Testing the textbook uncertainty estimate for a quartic-plus-sextic potential on the half-line

(a) A particle on the half-line x > 0, with ψ(0) = 0, has H = −d²/dx² + V with V = 2x⁶ − x⁴/2 (ħ²/2m = 1). E₀ is its lowest energy. The kinetic energy here is at least ⟨1/x⟩². Let C be the minimum over s > 0 of F = 1/s² + V(s). Prove or refute the claim E₀ ≥ C.
(b) As in (a), with V = 4x⁶ − x⁴/2.

Bounds, including those on C, are rounded outwards (lower ones down, upper ones up). Gaps and percentages come from the rounded numbers as printed.

(a) Writing ψ = xf(x) makes f a radial function in 3 dimensions, with ∇²f = f″ + 2f′/x and weight x².

Jensen's inequality would settle it if V were convex in 1/x, but −x⁴/2 is concave in it. Here F = 2s⁶ − s⁴/2 + 1/s², and
  s²(F − 11/6) = 2s⁸ − s⁶/2 − 11s²/6 + 1 = 2(s⁴ − s²/8 − 3/8)² + (47/32)(s² − 97/141)² + 10/423 ≥ 0
while F(4/5) = 8192/15625 − 128/625 + 25/16 < 1.89. So C is at most that, and at least 11/6 > 1.83.

For real W(x), integrating ‖f′ + Wf‖² by parts gives H = A†A + U, with A = d/dx + W and U = V + div W − W², where div W = W′ + 2W/x (it is enough to treat f that vanish near x = 0). As A†A ≥ 0, E₀ ≥ inf U, and a number lies under U if the difference can be written with no negative term. With W = ax, U = 2x⁶ − x⁴/2 − a²x² + 3a, and inf U is largest near a = 1.81. For W = 2x,
  div W = 6 and W² = 4x²
  U = 2x⁶ − x⁴/2 − 4x² + 6
  U − 27/8 = 2x⁶ − x⁴/2 − 4x² + 21/8 = (x² − 1)²(2x² + 3/2) + 2(x² − 3/4)² ≥ 0
so E₀ ≥ 27/8 > 3.37. That exceeds C, so the claim is true here.

Upper bound. The mean energy of any trial state is at least E₀. The state f = e^(−ax²/2) has ⟨xⁿ⁺²⟩/⟨xⁿ⟩ = (n + 3)/(2a), and kinetic energy 3a/2. So ⟨H⟩ = 3a/2 + 105/(4a³) − 15/(8a²), which has a minimum near a = 2.60, and a = 5/2 gives E₀ ≤ 15/4 + 42/25 − 3/10 = 513/100 = 5.13.

A more flexible state does better. Take f = (1 + 5x²/4)φ with φ = e^(−15x²/8), so that f′/φ = −75x³/16 − 5x/4. Averaging over the normalized φ², ⟨xⁿ⁺²⟩/⟨xⁿ⟩ = 2(n + 3)/15, so ⟨x²⟩ = 2/5, ⟨x⁴⟩ = 4/15, ⟨x⁶⟩ = 56/225, ⟨x⁸⟩ = 112/375 and ⟨x¹⁰⟩ = 2464/5625. Then
  norm = ⟨25x⁴/16 + 5x²/2 + 1⟩ = 5/12 + 1 + 1 = 29/12
  kinetic = ⟨5625x⁶/256 + 375x⁴/32 + 25x²/16⟩ = 175/32 + 25/8 + 5/8 = 295/32
  potential = ⟨25x¹⁰/8 + 135x⁸/32 + 3x⁶/4 − x⁴/2⟩ = 308/225 + 63/50 + 14/75 − 2/15 = 1207/450
and E₀ ≤ (295/32 + 1207/450)/(29/12) = 85687/17400 < 4.93.

So 3.37 ≤ E₀ ≤ 4.93, a gap of 32% of the zero-point energy (4.88). Numerically (uncertified) E₀ ≈ 4.874. On the same scale the lower bound misses it by 31%, and the upper bounds 5.13 and 4.93 by 5.2% and 1.1%. C ≈ 1.868 lies below the numerical E₀ by 62% of that scale.

(b) Jensen's inequality would settle it if V were convex in 1/x, but −x⁴/2 is concave in it. Here F = 4s⁶ − s⁴/2 + 1/s², and
  s²(F − 37/16) = 4s⁸ − s⁶/2 − 37s²/16 + 1 = 4(s⁴ − s²/16 − 1/4)² + (507/256)(s² − 8/13)² + s⁴/256 ≥ 0
while F(3/4) = 729/1024 − 81/512 + 16/9 = 21487/9216 < 2.332. So C is at most that, and at least 37/16 > 2.312.

With W = ax, U = 4x⁶ − x⁴/2 − a²x² + 3a, and inf U is largest near a = 2.20. For W = 2x,
  div W = 6 and W² = 4x²
  U = 4x⁶ − x⁴/2 − 4x² + 6
  U − 21/5 = 4x⁶ − x⁴/2 − 4x² + 9/5 = 4x²(x² − 1/2)² + (7/2)(x² − 5/7)² + 1/70 ≥ 0
so E₀ ≥ 21/5 = 4.2. That exceeds C, so the claim is true here.

Upper bound. The state f = e^(−ax²/2) has ⟨xⁿ⁺²⟩/⟨xⁿ⟩ = (n + 3)/(2a), and kinetic energy 3a/2. So ⟨H⟩ = 3a/2 + 105/(2a³) − 15/(8a²), which has a minimum near a = 3.14, and a = 3 gives E₀ ≤ 9/2 + 35/18 − 5/24 = 449/72 < 6.237.

A more flexible state does better. Take f = (1 + 3x²/2)φ with φ = e^(−9x²/4), so that f′/φ = −27x³/4 − 3x/2. Averaging over the normalized φ², ⟨xⁿ⁺²⟩/⟨xⁿ⟩ = (n + 3)/9, so ⟨x²⟩ = 1/3, ⟨x⁴⟩ = 5/27, ⟨x⁶⟩ = 35/243, ⟨x⁸⟩ = 35/243 and ⟨x¹⁰⟩ = 385/2187. Then
  norm = ⟨9x⁴/4 + 3x² + 1⟩ = 5/12 + 1 + 1 = 29/12
  kinetic = ⟨729x⁶/16 + 81x⁴/4 + 9x²/4⟩ = 105/16 + 15/4 + 3/4 = 177/16
  potential = ⟨9x¹⁰ + 87x⁸/8 + 5x⁶/2 − x⁴/2⟩ = 385/243 + 1015/648 + 175/486 − 5/54 = 2215/648
and E₀ ≤ (177/16 + 2215/648)/(29/12) = 18767/3132 < 5.993.

So 4.200 ≤ E₀ ≤ 5.993, a gap of 30% of the zero-point energy (5.94). Numerically (uncertified) E₀ ≈ 5.9368. On the same scale the lower bound misses it by 29%, and the upper bounds 6.237 and 5.993 by 5.1% and 0.95%. C ≈ 2.3314 lies below the numerical E₀ by 61% of that scale.